Quantum Max Cut on a graph with 7 vertices and 15 edges

On 7 qubits, hᵢⱼ = (1 − SWAPᵢⱼ)/2 projects on a singlet. Bound the top eigenvalue λ of Σ hᵢⱼ over the 15 edges 1–2, 1–4, 1–6, 2–3, 2–4, 2–5, 2–6, 3–4, 3–6, 4–5, 4–6, 4–7, 5–6, 5–7, 6–7.

Bounds are rounded outwards (lower ones down, upper ones up). Percentages come from the printed bounds, and the share of λ that the matching achieves is rounded down.

Any state's score bounds λ from below. A maximum cut, {1,3,5,7} | {2,4,6}, misses 2–4, 2–6, 4–6, 5–7, and scores 11/2 as a product state. Singlets on the matching 2–5, 3–6, 4–7 leave 1/4 on the other edges, and score 3 + 12/4 = 6.

From above, a star of d edges has Σh ≤ (d+1)/2, so the positive parts of 2⟨h⟩ − 1 form a fractional matching. Its dual, yᵢ + yⱼ ≥ 1 with y = 1/2 on every vertex, gives λ ≤ (15 + 3.5)/2 = 9.25.

Squares of Hermitian operators are nonnegative, and expand by h² = h and {hᵢⱼ, hᵢₖ} = (hᵢⱼ + hᵢₖ − hⱼₖ)/2. Images are under the 4 symmetries generated by (4 6) and (1 3).
  (2 − (h₁₂ + h₁₄ + h₁₆))² = 4 − 2(h₁₂ + h₁₄ + h₁₆) − 0.5(h₂₄ + h₂₆ + h₄₆), weight 10, 2 images
  (5 − 2(h₁₂ + h₂₃ + h₂₄ + h₂₆) − 3h₂₅)² = 25 − 7(h₁₂ + h₂₃ + h₂₄ + h₂₆) − 9h₂₅ − 2(h₁₃ + h₁₄ + h₁₆ + h₃₄ + h₃₆ + h₄₆) − 3(h₁₅ + h₃₅ + h₄₅ + h₅₆), weight 7
  (9 − 4(h₁₂ + h₂₃) − 3(h₂₄ + h₂₆) − 5h₂₅)² = 81 − 26(h₁₂ + h₂₃) − 21(h₂₄ + h₂₆) − 30h₂₅ − 8h₁₃ − 6(h₁₄ + h₁₆ + h₃₄ + h₃₆) − 10(h₁₅ + h₃₅) − 7.5(h₄₅ + h₅₆) − 4.5h₄₆, weight 7
  (6 − 3(h₁₄ + h₃₄ + h₄₆) − (h₂₄ + h₄₅) − 2h₄₇)² ≤ 36 − 12(h₁₄ + h₃₄ + h₄₆) − 5(h₂₄ + h₄₅) − 9h₄₇ − 1.5(h₁₂ + h₂₃ + h₂₆ + h₅₆) − 4.5(h₁₆ + h₃₆) − 0.5h₂₅ − h₅₇ − 3h₆₇ (non-edges dropped), weight 13, 2 images
  (3 − 2(h₄₅ + h₄₇ + h₅₇))² = 9 − 6(h₄₅ + h₄₇ + h₅₇), weight 22, 2 images
The weighted sum is ≥ 0, with constant 2×10×4 + 7×25 + 7×81 + 2×13×36 + 2×22×9 = 2154. Dropping non-edges, each coefficient of −h should reach 290:
  1–2, 2–3: 10×2 + 7×7 + 7×26 + 2×13×1.5 = 290
  1–4, 1–6, 3–4, 3–6: 10×2 + 7×2 + 7×6 + 13×12 + 13×4.5 = 290.5
  2–4, 2–6: 2×10×0.5 + 7×7 + 7×21 + 13×5 + 13×1.5 = 290.5
  2–5: 7×9 + 7×30 + 2×13×0.5 = 286, short by 4
  4–5, 5–6: 7×3 + 7×7.5 + 13×5 + 13×1.5 + 22×6 = 290
  4–6: 2×10×0.5 + 7×2 + 7×4.5 + 2×13×12 = 367.5
  4–7, 6–7: 13×9 + 13×3 + 22×6 = 288, short by 2 each
  5–7: 2×13×1 + 2×22×6 = 290
Since h ≤ 1, λ ≤ (2154 + 8)/290 < 7.4552.

Diagonalization certifies 7.08504 ≤ λ ≤ 7.08505. Measured from the lower end, the stars are 31% off and these squares 5.2%. At level k of a hierarchy, a semidefinite program finds the best sum of squares of degree-k polynomials in Paulis or swaps:
  Pauli level 1 (12 moments): λ ≤ 9.1192, 29% off
  swap level 1 (53 moments): λ ≤ 7.0957, 0.15% off
  Pauli level 2 (53 moments): λ ≤ 7.0871, 0.029% off
  swap level 2 (89 moments, 0.3 s): λ ≤ 7.08505, <0.001% off

Uncertified ⟨h⟩ at swap level 1 (in brackets, the top eigenstate), for one edge of each symmetry class: 0.59 (0.57) on 1–2, 0.63 (0.61) on 1–4, 0.13 (0.12) on 2–4, 0.74 (0.78) on 2–5, 0.46 (0.51) on 4–5, 0.0004 (0.00) on 4–6, 0.61 (0.65) on 4–7, 0.29 (0.17) on 5–7. The relaxation puts 7.604 on the 21 pairs within {1…7}, where a total spin ≥ 1/2 allows (7 − 1)(7 + 3)/8 = 7.5. That constraint alone gives 7.08505, closing over 99% of the gap.

Total spin 7/2 scores 0. For each lower total spin S, the top eigenvalue, and its bound from swap level 1 with ⟨hS²⟩ = S(S+1)⟨h⟩ imposed:
  S = 5/2, irrep [6,1], dimension 7 − 1 = 6: 3.5; bound 3.501
  S = 3/2, irrep [5,2], dimension 21 − 7 = 14: 6; bound 6.001
  S = 1/2, irrep [4,3], dimension 35 − 21 = 14: x/2 ≈ 7.085, where x³ − 37x² + 453x − 1835 = 0; bound 7.086
Only S = 1/2 has a bound reaching λ.

By the printed squares alone, the matching achieves 6/7.4552 ≥ 80.4% of λ.